Density-matrix bounds for NPO as the P–N bond stretches, (10e, 9o)

The model geometry is linear, with these bond lengths in Å: P–N 1.49; P–O 1.48. From there P–N is set to r = 1.49, 1.8, 2.2, 2.5 and 3 Å, the pieces moving rigidly. At each point H is the Coulomb Hamiltonian of 10 electrons in the 9 natural orbitals of a ¹A₁ CASSCF/cc-pVDZ solution, with 10 inner orbitals (6 a₁, 2 b₁, 2 b₂) kept full. The orbitals are instead those of ¹B₂ at 3 Å. This finite model is defined by its integrals in double precision, and its lower bounds say nothing about the continuum.

Orbitals at 1.49 Å (C2v labels; main atomic weights):
1 (a₁): mainly s (σ); N 2s 72%, P 3s 14%
2 (a₁): σ(P–O); O 2p 53%, P 3s 23%
3 (a₁): σ(P–N); N 2p 57%, P 3s 14%
4 (b₁), 5 (b₂): π(P–N); N 2p 64%, P 3p 28%
6 (b₁), 7 (b₂): π*(P–N, P–O); P 3p 49%, N 2p 35%
8 (a₁): σ*(P–N, P–O); P 3s 41%, N 2p 33%
9 (a₁): σ*(P–N, P–O); P 3p 53%, N 2s 10%, non-valence 13%

E(r) is H's lowest singlet eigenvalue, in millihartree (mEh) from −469.925 hartree. The correlation energy will mean its depth below Φ, the closed-shell determinant of these orbitals with most weight in that state (or the lowest, where none has any). How do the lower bounds hold up along this path, and do MP2 or coupled cluster fall below them?

Energy bounds are rounded outwards (lower ones down, upper ones up), and MP2, CCSD and CCSD(T) energies towards E. The bounds' gaps, and the percentages that follow, come from the printed numbers.

⟨H⟩ is linear in the one- and two-electron density matrices (the moments), so its minimum under conditions that every state obeys is a lower bound, here certified in interval arithmetic. The minimizing moments are called the optimum. With annihilators a, occupations n = a†a and their total N, ⟨B†B⟩ ≥ 0 for any linear combination B of monomials aa (D), a†a† (Q) or a†a (G). For aaa (T1) or a†aa (T2), the three-electron terms cancel in ⟨B†B + BB†⟩ ≥ 0. The moments are spin-invariant, and obey the sum rules ⟨X(N − 10)⟩ = ⟨XS_z⟩ = 0 for X = 1 or a†a.

Full CI gives the trial state Ψ, which is numerically exact, so the gaps below are the lower bounds' own slack.
r | state | natural occupations | weight of Φ | correlation energy | E ≤
1.49 Å | ¹A₁ | 1.99 1.98 1.94 1.93 1.93 0.07 0.07 0.07 0.01 | 0.90 | 164 | −163.696
1.8 Å | ¹A₁ | 1.99 1.98 1.90 1.88 1.88 0.12 0.12 0.10 0.01 | 0.83 | 205 | −114.90
2.2 Å | ¹A₁ | 1.99 1.98 1.86 1.77 1.77 0.23 0.23 0.16 0.02 | 0.73 | 232 | −12.79
2.5 Å | ¹A₁ | 1.99 1.99 1.84 1.64 1.64 0.32 0.32 0.24 0.02 | 0.62 | 227 | 36.59
3 Å | ¹B₂ | 2.00 1.99 1.96 1.16 1.00 1.00 0.84 0.03 0.01 | < 0.01 | 227 | 54.408
At 3 Å, Φ is a poor reference. It may lie well above the Hartree–Fock determinant, which would make the relative gaps there look smaller.

Lower bounds, with each gap as a share of the correlation energy:
r | DQ | DQG | DQG+T1 | DQG+T1+T2
1.49 Å | −1351 (724%) | −184.3 (13%) | −175.17 (7.0%) | −165.047 (0.82%)
1.8 Å | −1782 (813%) | −143.5 (14%) | −132.50 (8.6%) | −117.81 (1.4%)
2.2 Å | −2116 (907%) | −48.1 (15%) | −34.9 (9.5%) | −18.04 (2.3%)
2.5 Å | −2301 (1030%) | 0.9 (16%) | 16.3 (8.9%) | 30.62 (2.6%)
3 Å | −2270 (1024%) | 43.60 (4.8%) | 51.37 (1.3%) | 53.948 (0.20%)
mean seconds | 0.3 | 0.4 | 0.9 | 6.3

Next is the DQG optimum, uncertified. An eigenvalue is the least value of a condition's mean square over B with coefficients of norm 1 (– if above −10⁻⁵). At 2.5 Å and 3 Å another singlet is so close that the optimum may resemble a mixture of states.
r | DQG gap | largest difference from Ψ's occupations | T1 eigenvalue | T2 eigenvalue | gap closed by T1
1.49 Å | 20.604 | 0.014 | −0.0094 | −0.014 | 44%
1.8 Å | 28.6 | 0.024 | −0.015 | −0.022 | 38%
2.2 Å | 35.31 | 0.085 | −0.030 | −0.038 | 37%
2.5 Å | 35.69 | 0.16 | −0.048 | −0.060 | 43%
3 Å | 10.808 | 0.17 | −0.13 | −0.16 | 72%

At 1.49 Å, Ψ has the leading weights |222220000⟩ 0.898, |222111100⟩ 0.016, |221121010⟩ 0.014 (digits are occupations of that point's natural orbitals, in order). The DQG optimum violates T1, for example on orbitals 2 [σ(P–O)], 3 [σ(P–N)] and 8, 9 [σ*(P–N, P–O)]. Take B₁ = a₉↑a₈↑a₃↑ and B₂ = a₉↑a₈↑a₂↑ (braces are anticommutators).
rounded mean of | Ψ | DQG
{B₁†, B₁} = n₃↑n₈↑n₉↑ + (1−n₃↑)(1−n₈↑)(1−n₉↑) = 1 − n₃↑ − n₈↑ − n₉↑ + n₃↑n₈↑ + n₃↑n₉↑ + n₈↑n₉↑ | 0.0042 | 0.0034
{B₂†, B₂} = n₂↑n₈↑n₉↑ + (1−n₂↑)(1−n₈↑)(1−n₉↑) | 0.0014 | −0.0005
{B₁†, B₂} = [n₈↑n₉↑ − (1−n₈↑)(1−n₉↑)]a†₃↑a₂↑ = −(1 − n₈↑ − n₉↑)a†₃↑a₂↑ | −0.0021 | −0.0031
The last column's −0.0005 for B₂ is already impossible, and the cross term makes it worse. For B = B₁ + B₂, ⟨B†B + BB†⟩ = 0.0034 − 0.0005 − 2×0.0031 = −0.0033, against 0.0014 in Ψ. Alone, this 2×2 block gives E ≥ −183.8, closing 2.4% of the gap.

That optimum also violates T2, for example on orbitals 1 [mainly s (σ)], 4 [π(P–N)], 6 [π*(P–N, P–O)] and 9 [σ*(P–N, P–O)]. Take B₁ = a†₄↓a₆↓a₁↑ and B₂ = a†₁↓a₉↓a₁↑.
rounded mean of | Ψ | DQG
{B₁†, B₁} = n₁↑(1−n₄↓)n₆↓ + (1−n₁↑)n₄↓(1−n₆↓) = n₄↓ − n₁↑n₄↓ + n₁↑n₆↓ − n₄↓n₆↓ | 0.0328 | 0.0344
{B₂†, B₂} = n₁↑(1−n₁↓)n₉↓ + (1−n₁↑)n₁↓(1−n₉↓) | 0.0038 | 0.0011
{B₁†, B₂} = −[n₁↑ + (1−n₁↑)]a†₁↓a†₆↓a₉↓a₄↓ = −a†₁↓a†₆↓a₉↓a₄↓ | −0.0062 | −0.0091
In the last column the cross term's size exceeds the Cauchy–Schwarz limit √(0.0344×0.0011) = 0.0062. For B = B₁ + 3B₂, ⟨B†B + BB†⟩ = 0.0344 + 9×0.0011 − 6×0.0091 = −0.0103, against 0.0298 in Ψ. Alone, this 2×2 block gains next to nothing.

At 2.5 Å, where the DQG gap is largest in mEh, Ψ has the leading weights |222220000⟩ 0.622, |222111100⟩ 0.057, |222022000⟩ 0.045. The DQG optimum violates T2, for example on orbitals 3 [mixed σ] and 4, 5 [π(P–N)]. For B = a†₃↓a₅↑a₄↑, {B†, B} = (1−n₃↓)n₄↑n₅↑ + n₃↓(1−n₄↑)(1−n₅↑) = n₃↓ − n₃↓n₄↑ − n₃↓n₅↑ + n₄↑n₅↑ has the mean 0.044 in Ψ, but −0.029 in that optimum. Alone, this inequality gives E ≥ 1.4, closing 1.4% of the gap.

That optimum also violates T1, for example on orbitals 4 [π(P–N)], 6 [π*(P–N, P–O)] and 8 [N 2pσ]. Take B₁ = a₈↓a₈↑a₆↑ and B₂ = a₆↑a₄↓a₄↑.
rounded mean of | Ψ | DQG
{B₁†, B₁} = n₆↑n₈↑n₈↓ + (1−n₆↑)(1−n₈↑)(1−n₈↓) = 1 − n₆↑ − n₈↑ − n₈↓ + n₆↑n₈↑ + n₆↑n₈↓ + n₈↑n₈↓ | 0.733 | 0.608
{B₂†, B₂} = n₄↑n₄↓n₆↑ + (1−n₄↑)(1−n₄↓)(1−n₆↑) | 0.026 | −0.002
{B₁†, B₂} = [n₆↑ + (1−n₆↑)]a†₈↑a†₈↓a₄↓a₄↑ = a†₈↑a†₈↓a₄↓a₄↑ | −0.118 | −0.099
The last column's −0.002 for B₂ is already impossible, and the cross term makes it worse. For B = B₁ + 4B₂, ⟨B†B + BB†⟩ = 0.608 − 16×0.002 − 8×0.099 = −0.216, against 0.205 in Ψ. Alone, this 2×2 block gains next to nothing.

At 3 Å, Ψ has the leading weights |222211000⟩ 0.520, |222011200⟩ 0.368, |222111100⟩ 0.088. The DQG optimum violates T2, for example on orbitals 4 [π(P–N)], 5 [N 2pπ] and 7 [π*(P–N)]. Take B₁ = a†₅↓a₅↑a₄↑ and B₂ = a†₄↓a₇↑a₄↑.
rounded mean of | Ψ | DQG
{B₁†, B₁} = n₄↑n₅↑(1−n₅↓) + (1−n₄↑)(1−n₅↑)n₅↓ = n₅↓ + n₄↑n₅↑ − n₄↑n₅↓ − n₅↑n₅↓ | 0.470 | 0.119
{B₂†, B₂} = n₄↑(1−n₄↓)n₇↑ + (1−n₄↑)n₄↓(1−n₇↑) | 0.060 | 0.038
{B₁†, B₂} = −[n₄↑ + (1−n₄↑)]a†₄↓a†₅↑a₇↑a₅↓ = −a†₄↓a†₅↑a₇↑a₅↓ | −0.164 | −0.132
In the last column the cross term's size exceeds the Cauchy–Schwarz limit √(0.119×0.038) = 0.067. For B = B₁ + B₂, ⟨B†B + BB†⟩ = 0.119 + 0.038 − 2×0.132 = −0.107, against 0.202 in Ψ. Alone, this 2×2 block, the better of two tried, gives E ≥ 43.64, closing 0.4% of the gap.

MP2, CCSD (iterated from the CISD amplitudes) and CCSD(T) are floating-point values for the same H, on the restricted Hartree–Fock solution that Φ relaxes to. A – means that the method was not run, the reference being too poor, or did not converge.
r | HOMO–LUMO gap (hartree) | MP2 | CCSD | CCSD(T)
1.49 Å | 0.64 | −162.58 | −159.4 | −161.6
1.8 Å | 0.53 | −110.5 | −105.6 | −111.4
2.2 Å | 0.38 | 36.7 | 9.8 | −11.79
2.5 Å | 0.28 | 111.9 | 60.5 | 50.5
3 Å | – | – | – | –
All the values shown lie above the upper bounds, and so above E.

One point's lower bound and another's upper bound enclose E(3 Å) − E(1.49 Å), which the trial energies put at 218.104.
conditions | at least | at most | width over that
DQG | 43.60 − (−163.696) = 207.296 | 54.408 − (−184.3) = 238.708 | 14%
DQG+T1 | 51.37 − (−163.696) = 215.066 | 54.408 − (−175.17) = 229.578 | 6.7%
DQG+T1+T2 | 53.948 − (−163.696) = 217.644 | 54.408 − (−165.047) = 219.455 | 0.83%
DQG proves that 1.49 Å is the lowest of these points in this orbital space, whereas DQ cannot rule out 1.8 Å, 2.2 Å, 2.5 Å or 3 Å.